Sharing the kinetic energy among the terms of the potential −0.5/r − 1/√r

In the continuum in three dimensions, H = −∇² + V(r) (ħ = 1, mass ½), with V(r) = −0.5/r − 1/√r. Bound the lowest level E for ℓ = 1, ℓ = 3 and ℓ = 5 by splitting H into two one-term problems. Errors, in brackets, are relative to the binding energy.

Bounds are rounded outwards (lower ones down, upper ones up), and the scaled levels ε are rounded down. Errors come from the printed numbers.

Give each term a share x of T = −∇². The lowest level of a sum is at least the sum of the lowest levels, which by scaling are 0.25ε/x for −0.5/r and ε/x^(1/3) for −1/√r. Each ε is the level for coefficients of unit size. It depends on λ, where the centrifugal term is (λ² − ¼)/r². For −1/r, ε = −1/(1 + 2λ)². Validated node counts bound ε from below in the other cases. The best shares make ⟨T⟩ equal in the pieces' own ground states. Next, λ²/r² can have its own shares y, so that a piece's kinetic part is proportional to x(−d²/dr² − 1/(4r²)) + yλ²/r², and its own λ is λ√(y/x). The best y make the pieces agree on ⟨1/r²⟩ too. Moments are uncertified, as is a piece's slack, which is its energy in the true state minus its lowest level. Errors are measured from the middle of the true level's interval.

For ℓ = 1, λ = 1.5, and the true level has −0.3743938 < E < −0.3743937, ⟨T⟩ ≈ 0.158 and ⟨1/r²⟩ ≈ 0.0505. With ε = −0.0625 and −0.286611, equal shares give −0.0313 − 0.3611, or E ≥ −0.393 (5.0%), and ⟨T⟩ ≈ 0.0625 and 0.241. Shares 0.314 and 0.686 give −0.049761 − 0.324976, or E ≥ −0.37474 (0.092%), with ⟨T⟩ ≈ 0.158 and 0.158, and ⟨1/r²⟩ ≈ 0.0528 and 0.0496. With both kinds of share:
term | x | y | own λ | ε | level | ⟨1/r²⟩
−0.5/r | 0.25 | 0.339 | 1.7467 | −0.0495274 | −0.0495274 | 0.0505
−1/√r | 0.75 | 0.661 | 1.4082 | −0.295193 | −0.3249019 | 0.0505
This sums to E ≥ −0.374430 (0.0097%), so y removes 90% of the error. The radial function r exp(−½r/b) has ⟨H⟩ ≈ 0.25/b² − 0.125/b − 0.484655/√b. At b = 1.26 that is 0.157470 − 0.099206 − 0.431765, so E ≤ −0.37350 (0.24%). The radial function r exp(−½(r/b)^1.2) has ⟨H⟩ ≈ 0.5638829/b² − 0.187055/b − 0.5956045/√b. At b = 1.89 that is 0.1578575 − 0.0989709 − 0.4332385, so E ≤ −0.374351 (0.011%).

For ℓ = 3, λ = 3.5, and the true level has −0.21756287 < E < −0.21756286, ⟨T⟩ ≈ 0.0846 and ⟨1/r²⟩ ≈ 0.00591. With ε = −0.015625 and −0.184006, equal shares give −0.0078 − 0.2318, or E ≥ −0.240 (10%), and ⟨T⟩ ≈ 0.0156 and 0.155. Shares 0.215 and 0.785 give −0.0181686 − 0.1994690, or E ≥ −0.217638 (0.035%), with ⟨T⟩ ≈ 0.0845 and 0.0847, and ⟨1/r²⟩ ≈ 0.00604 and 0.00588. With both kinds of share:
term | x | y | own λ | ε | level | ⟨1/r²⟩
−0.5/r | 0.16 | 0.224 | 4.1413 | −0.0116057 | −0.01813391 | 0.00590
−1/√r | 0.84 | 0.776 | 3.3640 | −0.188172 | −0.19943218 | 0.00591
This sums to E ≥ −0.2175661 (0.0015%), so y removes 96% of the error. The radial function r³ exp(−½(r/b)^1.2) has ⟨H⟩ ≈ 0.6942443/b² − 0.1039503/b − 0.44999591/√b. At b = 2.86 that is 0.08487509 − 0.03634626 − 0.26608816, so E ≤ −0.2175593 (0.0016%).

For ℓ = 5, λ = 5.5, and the true level has −0.160545960 < E < −0.160545958, ⟨T⟩ ≈ 0.0603 and ⟨1/r²⟩ ≈ 0.00180. With ε = −1/144 and −0.141309, equal shares give −0.0035 − 0.1780, or E ≥ −0.182 (13%), and ⟨T⟩ ≈ 0.00694 and 0.119. Shares 0.17 and 0.83 give −0.0102124 − 0.1503640, or E ≥ −0.160577 (0.019%), with ⟨T⟩ ≈ 0.0601 and 0.0604, and ⟨1/r²⟩ ≈ 0.00182 and 0.00180. With both kinds of share:
term | x | y | own λ | ε | level | ⟨1/r²⟩
−0.5/r | 0.12 | 0.175 | 6.6419 | −0.00490134 | −0.01021113 | 0.00179
−1/√r | 0.88 | 0.825 | 5.3254 | −0.144065 | −0.15033644 | 0.00180
This sums to E ≥ −0.1605476 (0.0010%), so y removes 95% of the error. The radial function r⁵ exp(−½(r/b)^1.2) has ⟨H⟩ ≈ 0.78840159/b² − 0.073895577/b − 0.3810875139/√b. At b = 3.62 that is 0.060163120 − 0.020413143 − 0.200295150, so E ≤ −0.16054517 (0.00049%).